H₄³⁺ as a trapezoid: a lower bound from the local energy, built term by term

An electron moves around these fixed nuclei, with positions (x, y, z) in bohr:
  1: charge 1 at (−1.74, 2, 0)
  2: charge 1 at (−1.74, −2, 0)
  3: charge 1 at (1.74, 4, 0)
  4: charge 1 at (1.74, −4, 0)
E is the ground-state energy. In atomic units, without the constant repulsion between the nuclei, H = −∇²/2 + V, where V is the sum over the nuclei of −(charge)/(distance from the nucleus). Write Δ for ∇².
A variational calculation with many Gaussians gives E ≈ −1.1970 (computed). The task is to prove a lower bound without a basis set.

Terms that are alike share a coefficient, and are written as sums:
  Σ is over all the nuclei
  Σ_A is over nuclei 1 and 2
  Σ_B is over nuclei 3 and 4
  Σ_K is over the pair (1, 2), 4.0 apart
  Σ_L is over the pairs (1, 3) and (2, 4), 4.0 apart
  Σ_M is over the pair (3, 4), 8.0 apart
Inside a sum, a is the electron's distance from the first nucleus and b from the second. So |∇a| = 1 and Δa = 2/a, and c = ∇a·∇b is the cosine of the angle between the directions to the two nuclei. Also r² = x² + y² + z².

The local energy of φ = exp(−S) is
  W = Hφ/φ = V + ΔS/2 − |∇S|²/2.
For any state ψ, integration by parts gives ⟨ψ|H − W|ψ⟩ = ∫|∇ψ − ψ∇φ/φ|²/2 ≥ 0, so E ≥ inf W (Barta's inequality). Here S must be finite inside the region. It may have cusps, but no kink across a surface, which would add a delta function to W. W is concave in the coefficients of S, so optimizing them is a convex problem with one constraint for each configuration, and only a few constraints are active. Adding a multiple of f to S changes W at the rate Δf/2 − ∇S·∇f. It can raise the best bound by at most its coefficient times the sum of these rates, weighted by the active constraints' Lagrange multipliers. Limits are for ε → 0⁺. Where W diverges, the constraint is that its leading coefficient is not negative, and the rates are those of that coefficient. The rates use the printed coefficients. Multipliers and optimized values are only computed. The multipliers add up to 1, apart from those where W diverges, and negligible ones are left out. “Proved” means that W ≥ the bound was verified for all configurations by interval arithmetic on boxes, with 1/r as a coordinate far away, and with each pole bounded through its coefficient. Proved bounds are rounded down, and the gaps and their percentages come from the bounds and E as printed.

Start with S = α Σ_A(a) + β Σ_B(a), a product of orbitals on all the nuclei. W's poles at the nuclei must not be negative, so α ≥ 1 and β ≥ 1. But far away all the ∇a are parallel, so |∇S|² tends to at least 16, and the best bound is only −8. S needs each cusp only near its own nucleus.

Each new term comes from a scan of simple ones, with additive constants sized from the variational calculation. Every candidate in turn is added, with all the coefficients roughly optimized, and one is picked by how close its bound comes to the computed E, with a penalty for a long formula. The other candidates shown are sampled afterwards, favouring those that gain, but leaving out any that beat it or nearly tie. Pairs of the candidates shown are tried too, though some may be skipped. A pair is kept only if it looks clearly better than those tried that include the term picked and have no tiny coefficient. The search also tries dropping a term that it added earlier, or changing any additive constant in it. These tries are reported only when they are adopted.

Round 1. About 170 candidates are tried for a term γf, including these:
  f = Σ_L((a − b)²), Δf = Σ_L(12 − 4a/b − 4b/a − 4c).
  f = ln(Σ(a)), for which, with m for the sum, ∇m = Σ((1)∇a), Δm = Σ(2/a) and Δf = Δm/m − |∇m|²/m².
  f = Σ_L(b/(2 + a)), Δf = Σ_L(2/(b(2 + a)) − 2b/(a(2 + a)²) − 2c/(2 + a)² + 2b/(2 + a)³).
  f = ln(2 Σ_A(exp(−0.8a)) + Σ_B(exp(−0.8a))).
  f = Σ_A(1/(0.5 + a²)), Δf = Σ_A(8a²/(0.5 + a²)³ − 6/(0.5 + a²)²).
With all the coefficients optimized again:
  f | best γ | bound
  Σ_L((a − b)²) | −0.065 | −2.59
  ln(Σ(a)) | 18 | −5.71
  Σ_L(b/(2 + a)) | −2.7 | −2.85
  ln(2 Σ_A(exp(−0.8a)) + Σ_B(exp(−0.8a))) | −1.3 | −1.24
  Σ_A(1/(0.5 + a²)) | no gain (meaning under about 1% of what is left to gain)
Keep ln(2 Σ_A(exp(−0.8a)) + Σ_B(exp(−0.8a))), so that S = α Σ_A(a) + β Σ_B(a) + γ ln(2 Σ_A(exp(−0.8a)) + Σ_B(exp(−0.8a))).
With γ = −1.3, β = 0.058 and α = 0.04, E ≥ −1.238 is proved, which leaves a gap of 0.041 to the computed E.
At the optimum, the active constraints are:
  (1) (−0.1, 0, 0), 2.6 from nuclei 1 and 2: multiplier 0.6
  (2) (−2.3, 2.3, 0), 0.64 from nucleus 1: multiplier 0.4

Round 2. About 170 candidates are tried for a term δf, including these:
  f = 1/(5 + r²), Δf = 8r²/(5 + r²)³ − 6/(5 + r²)².
  f = x²y²/(5 + r²)², Δf = 2x²/(5 + r²)² + 2y²/(5 + r²)² − 44x²y²/(5 + r²)³ + 24r²x²y²/(5 + r²)⁴.
  f = ln(2 Σ_A(exp(−0.5a)) + Σ_B(exp(−0.5a))).
  f = x²/√(0.5 + r²), Δf = −7x²/((0.5 + r²)√(0.5 + r²)) + 3r²x²/((0.5 + r²)²√(0.5 + r²)) + 2/√(0.5 + r²).
  f = ln(Σ(exp(−a))), for which, with m for the sum, ∇m = Σ((−exp(−a))∇a), Δm = Σ((1 − 2/a) exp(−a)) and Δf = Δm/m − |∇m|²/m².
  f = Σ_A(a²/(5 + a)), Δf = Σ_A(6/(5 + a) − 6a/(5 + a)² + 2a²/(5 + a)³).
  f = Σ_L(ln(a² + b²)), Δf = Σ_L(12/(a² + b²) − 4a²/(a² + b²)² − 4b²/(a² + b²)² − 8abc/(a² + b²)²).
With all the coefficients optimized again:
  f | rates at (1), (2) | weighted sum | best δ | bound
  1/(5 + r²) | −0.12, 0.029 | −0.060 | −0.28 | −1.230
  x²y²/(5 + r²)² | 0.00040, −0.11 | −0.044 | −0.22 | −1.228
  ln(2 Σ_A(exp(−0.5a)) + Σ_B(exp(−0.5a))) | 0.044, −0.097 | −0.012 | −0.98 | −1.231
  x²/√(0.5 + r²) | 1.5, −0.86 | 0.56 | 0.0019 | −1.236
  ln(Σ(exp(−a))) | 0.28, −0.35 | 0.028 | 0.36 | −1.229
  Σ_A(a²/(5 + a)) | 0.16, −0.081 | 0.064 | 0.12 | −1.231
  Σ_L(ln(a² + b²)) | 0.265, −0.458 | −0.024 | −0.050 | −1.236
Keep x²y²/(5 + r²)², so that S = α Σ_A(a) + β Σ_B(a) + γ ln(2 Σ_A(exp(−0.8a)) + Σ_B(exp(−0.8a))) + δx²y²/(5 + r²)².
With δ = −0.22, γ = −1.28, β = 0.064 and α = 0.053, E ≥ −1.229 is proved, which leaves a gap of 0.032.

Round 3. About 170 candidates are tried for a term ηf, including these:
  f = x²/(5 + r²), Δf = 2/(5 + r²) − 14x²/(5 + r²)² + 8r²x²/(5 + r²)³.
  f = ln(0.7 Σ_A(exp(−1.2a)) + Σ_B(exp(−1.2a))).
  f = Σ_M(1/(5 + ab)), Δf = Σ_M(−2a/(b(5 + ab)²) − 2b/(a(5 + ab)²) − 2c/(5 + ab)² + 2a²/(5 + ab)³ + 2b²/(5 + ab)³ + 4abc/(5 + ab)³).
  f = Σ_L(a/(a + b)), Δf = Σ_L(2/(a(a + b)) − 2(2 + c)/(a + b)² − 2a/(b(a + b)²) + 4a(1 + c)/(a + b)³).
  f = Σ_K(ab/(a + b)), Δf = Σ_K(2a/(b(a + b)) + 2b/(a(a + b)) + 2c/(a + b) − 2a(2 + c)/(a + b)² − 2b(2 + c)/(a + b)² + 4ab(1 + c)/(a + b)³).
  f = x/(5 + r²), Δf = 8r²x/(5 + r²)³ − 10x/(5 + r²)².
  f = ln(1.5 Σ_A(exp(−a)) + Σ_B(exp(−a))).
With all the coefficients optimized again:
  f | best η | bound
  x²/(5 + r²) | no gain
  ln(0.7 Σ_A(exp(−1.2a)) + Σ_B(exp(−1.2a))) | 0.14 | −1.223
  Σ_M(1/(5 + ab)) | no gain
  Σ_L(a/(a + b)) | −0.17 | −1.227
  Σ_K(ab/(a + b)) | no gain
  x/(5 + r²) | −0.023 | −1.228
  ln(1.5 Σ_A(exp(−a)) + Σ_B(exp(−a))) | 0.34 | −1.225
Keep ln(0.7 Σ_A(exp(−1.2a)) + Σ_B(exp(−1.2a))), so that S = α Σ_A(a) + β Σ_B(a) + γ ln(2 Σ_A(exp(−0.8a)) + Σ_B(exp(−0.8a))) + δx²y²/(5 + r²)² + η ln(0.7 Σ_A(exp(−1.2a)) + Σ_B(exp(−1.2a))).
With η = 0.14, δ = −0.2, γ = −1.514, β = 0.059 and α = 0.05, E ≥ −1.225 is proved, which leaves a gap of 0.028.
At the optimum, the active constraints are:
  (1) (0, 1.2, 0), 1.9 from nucleus 1: multiplier 0.4
  (2) (−2.77, 1.27, 0), 1.3 from nucleus 1: multiplier 0.31
  (3) (−2.27, 2.27, 0), 0.59 from nucleus 1: multiplier 0.19
  (4) (0, 3.6, 0), 1.8 from nucleus 3: multiplier 0.08
  (5) (1.74, 4.14, 0), 0.14 from nucleus 3: multiplier 0.02

Round 4. About 160 candidates are tried for a term ζf, including these:
  f = Σ_L((a − b)³), Δf = Σ_L(−6a²/b + 30a + 6b²/a − 30b − 12ac + 12bc).
  f = Σ_L(a/(a + b)).
  f = Σ_L(ln(a² + b²)).
  f = Σ_L((a − b)²/(a + b)²), Δf = Σ_L(4(a − b)/(a(a + b)²) − 4(a − b)/(b(a + b)²) + 4(1 − c)/(a + b)² − 4(a − b)²/(a(a + b)³) − 4(a − b)²/(b(a + b)³) + 12(1 + c)(a − b)²/(a + b)⁴).
With all the coefficients optimized again:
  f | rates at (1), (2), (3), (4), (5) | weighted sum | best ζ | bound
  Σ_L((a − b)³) | −22, 48, 45, 4.5, −290 | 9.2 | 0.00038 | −1.2214
  Σ_L(a/(a + b)) | −0.092, −0.0018, 0.051, −0.097, −1.3 | −0.061 | −0.25 | −1.2190
  Σ_L(ln(a² + b²)) | 0.34, −0.35, −0.46, 0.40, −0.43 | −0.037 | no gain
  Σ_L((a − b)²/(a + b)²) | 0.19, 0.069, −0.048, 0.17, −4.6 | 0.0099 | no gain
Keep Σ_L(a/(a + b)), so that S = α Σ_A(a) + β Σ_B(a) + γ ln(2 Σ_A(exp(−0.8a)) + Σ_B(exp(−0.8a))) + δx²y²/(5 + r²)² + η ln(0.7 Σ_A(exp(−1.2a)) + Σ_B(exp(−1.2a))) + ζ Σ_L(a/(a + b)).
With ζ = −0.25, η = 0.18, δ = −0.1, γ = −1.626, β = 0.048 and α = 0.051, E ≥ −1.22 is proved, which leaves a gap of 0.023.
At the optimum, the active constraints are:
  (1) (−0.2, 1.1, 1), 2.0 from nucleus 1: multiplier 0.5
  (2) (−2.8, 1.3, 0), 1.3 from nucleus 1: multiplier 0.18
  (3) (−1.98, 2.26, 0), 0.35 from nucleus 1: multiplier 0.16
  (4) (0, 4.4, 0), 1.8 from nucleus 3: multiplier 0.11
  (5) (0.8, 1.9, 1.2), 2.6 from nucleus 3: multiplier 0.05

Round 5. About 160 candidates are tried for a term κf, including these:
  f = Σ_K(ln(5 + ab)), Δf = Σ_K(2a/(b(5 + ab)) + 2b/(a(5 + ab)) + 2c/(5 + ab) − a²/(5 + ab)² − b²/(5 + ab)² − 2abc/(5 + ab)²).
  f = x/√(5 + r²), Δf = 3r²x/((5 + r²)²√(5 + r²)) − 5x/((5 + r²)√(5 + r²)).
  f = Σ_A(√(2 + a²)), Δf = Σ_A(3/√(2 + a²) − a²/((2 + a²)√(2 + a²))).
  f = Σ_A(1/(5 + a²)), Δf = Σ_A(8a²/(5 + a²)³ − 6/(5 + a²)²).
  f = Σ_L(ab/(5 + a + b)), Δf = Σ_L(2a/(b(5 + a + b)) + 2b/(a(5 + a + b)) + 2c/(5 + a + b) − 2a(2 + c)/(5 + a + b)² − 2b(2 + c)/(5 + a + b)² + 4ab(1 + c)/(5 + a + b)³).
With all the coefficients optimized again:
  f | rates at (1), (2), (3), (4), (5) | weighted sum | best κ | bound
  Σ_K(ln(5 + ab)) | −0.12, −0.11, 0.94, −0.11, −0.15 | 0.051 | 0.084 | −1.2157
  x/√(5 + r²) | −0.19, 0.21, 0.14, 0.053, −0.19 | −0.038 | −0.098 | −1.2171
  Σ_A(√(2 + a²)) | −0.11, 0.33, 0.13, −0.50, −0.41 | −0.050 | −0.029 | −1.2184
  Σ_A(1/(5 + a²)) | 0.028, 0.0075, −0.065, 0.014, 0.025 | 0.0077 | 0.26 | −1.2180
  Σ_L(ab/(5 + a + b)) | 0.0064, −0.026, 0.32, −0.29, −0.047 | 0.015 | 0.025 | −1.2187
Keep Σ_K(ln(5 + ab)), so that S = α Σ_A(a) + β Σ_B(a) + γ ln(2 Σ_A(exp(−0.8a)) + Σ_B(exp(−0.8a))) + δx²y²/(5 + r²)² + η ln(0.7 Σ_A(exp(−1.2a)) + Σ_B(exp(−1.2a))) + ζ Σ_L(a/(a + b)) + κ Σ_K(ln(5 + ab)).
With κ = 0.08, ζ = −0.4, η = 0.18, δ = −0.09, γ = −1.595, β = 0.039 and α = 0.05, E ≥ −1.2164 is proved, which leaves a gap of 0.019.
At the optimum, the active constraints are:
  (1) (−0.3, 1, 0.4), 1.8 from nucleus 1: multiplier 0.39
  (2) (−2.43, 1.12, 0), 1.1 from nucleus 1: multiplier 0.24
  (3) (−2, 2.4, 0), 0.48 from nucleus 1: multiplier 0.16
  (4) (1.7, 4.9, 0), 0.90 from nucleus 3: multiplier 0.12
  (5) (0.8, 2, 1.1), 2.5 from nucleus 3: multiplier 0.09

Round 6. About 150 candidates are tried for a term νf, including these:
  f = Σ_B(a²/(2 + a)), Δf = Σ_B(6/(2 + a) − 6a/(2 + a)² + 2a²/(2 + a)³).
  f = ln(Σ(1/(1 + a))), for which, with m for the sum, ∇m = Σ((−1/(1 + a)²)∇a), Δm = Σ(2/(1 + a)³ − 2/(a(1 + a)²)) and Δf = Δm/m − |∇m|²/m².
  f = Σ_L(ln(5 + (a − b)²)), Δf = Σ_L(4(a − b)/(a(5 + (a − b)²)) − 4(a − b)/(b(5 + (a − b)²)) + 4(1 − c)/(5 + (a − b)²) + 8(a − b)²(c − 1)/(5 + (a − b)²)²).
  f = Σ_K((a − b)⁴), Δf = Σ_K(8(a − b)³/a − 8(a − b)³/b + 24(1 − c)(a − b)²).
  f = x/(5 + r²)², Δf = 24r²x/(5 + r²)⁴ − 20x/(5 + r²)³.
  f = Σ_L((a − b)²/(a + b)²).
  f = x²y²/(5 + r²)³, Δf = 2x²/(5 + r²)³ + 2y²/(5 + r²)³ − 66x²y²/(5 + r²)⁴ + 48r²x²y²/(5 + r²)⁵.
With all the coefficients optimized again:
  f | rates at (1), (2), (3), (4), (5) | weighted sum | best ν | bound
  Σ_B(a²/(2 + a)) | 0.95, −0.48, −0.91, −0.99, 0.54 | 0.040 | 0.18 | −1.2127
  ln(Σ(1/(1 + a))) | 0.036, 0.060, −0.16, 0.20, 0.046 | 0.031 | 0.053 | −1.2146
  Σ_L(ln(5 + (a − b)²)) | 0.45, −0.51, −0.53, −0.25, 0.54 | −0.013 | no gain
  Σ_K((a − b)⁴) | 37, 100, −390, −39, 31 | −26 | −0.000025 | −1.2154
  x/(5 + r²)² | −0.0048, 0.0025, −0.0046, 0.0012, −0.0048 | −0.0023 | no gain
  Σ_L((a − b)²/(a + b)²) | 0.17, 0.0080, −0.29, 0.17, 0.085 | 0.050 | 0.029 | −1.2150
  x²y²/(5 + r²)³ | 0.0044, 0.0011, −0.0052, 0.0011, −0.0017 | 0.0011 | 1.2 | −1.2150
Keep Σ_B(a²/(2 + a)), so that S = α Σ_A(a) + β Σ_B(a) + γ ln(2 Σ_A(exp(−0.8a)) + Σ_B(exp(−0.8a))) + δx²y²/(5 + r²)² + η ln(0.7 Σ_A(exp(−1.2a)) + Σ_B(exp(−1.2a))) + ζ Σ_L(a/(a + b)) + κ Σ_K(ln(5 + ab)) + ν Σ_B(a²/(2 + a)).
With ν = 0.18, κ = 0.14, ζ = −0.65, η = 0.15, δ = −0.05, γ = −1.57, β = −0.134 and α = 0.056, E ≥ −1.2129 is proved, which leaves a gap of 0.016.

So far, S = 0.056 Σ_A(a) − 0.134 Σ_B(a) − 1.57 ln(2 Σ_A(exp(−0.8a)) + Σ_B(exp(−0.8a))) − 0.05x²y²/(5 + r²)² + 0.15 ln(0.7 Σ_A(exp(−1.2a)) + Σ_B(exp(−1.2a))) − 0.65 Σ_L(a/(a + b)) + 0.14 Σ_K(ln(5 + ab)) + 0.18 Σ_B(a²/(2 + a))
gives E ≥ −1.2129. The gap is 1.3% of the binding energy, −E.

The search went further. Those steps are left out, as each gained little or was not proved, but they did lead to a better bound. The best one proved is E ≥ −1.212, which leaves a gap of 0.015, and comes from
  S = 0.048 Σ_A(a) − 0.136 Σ_B(a) − 1.533 ln(2 Σ_A(exp(−0.8a)) + Σ_B(exp(−0.8a))) + 0.13 ln(0.7 Σ_A(exp(−1.2a)) + Σ_B(exp(−1.2a))) − 0.7 Σ_L(a/(a + b)) + 0.2 Σ_K(ln(5 + ab)) + 0.18 Σ_B(a²/(2 + a)) + 0.03 Σ_K((a − b)²/(a + b)²).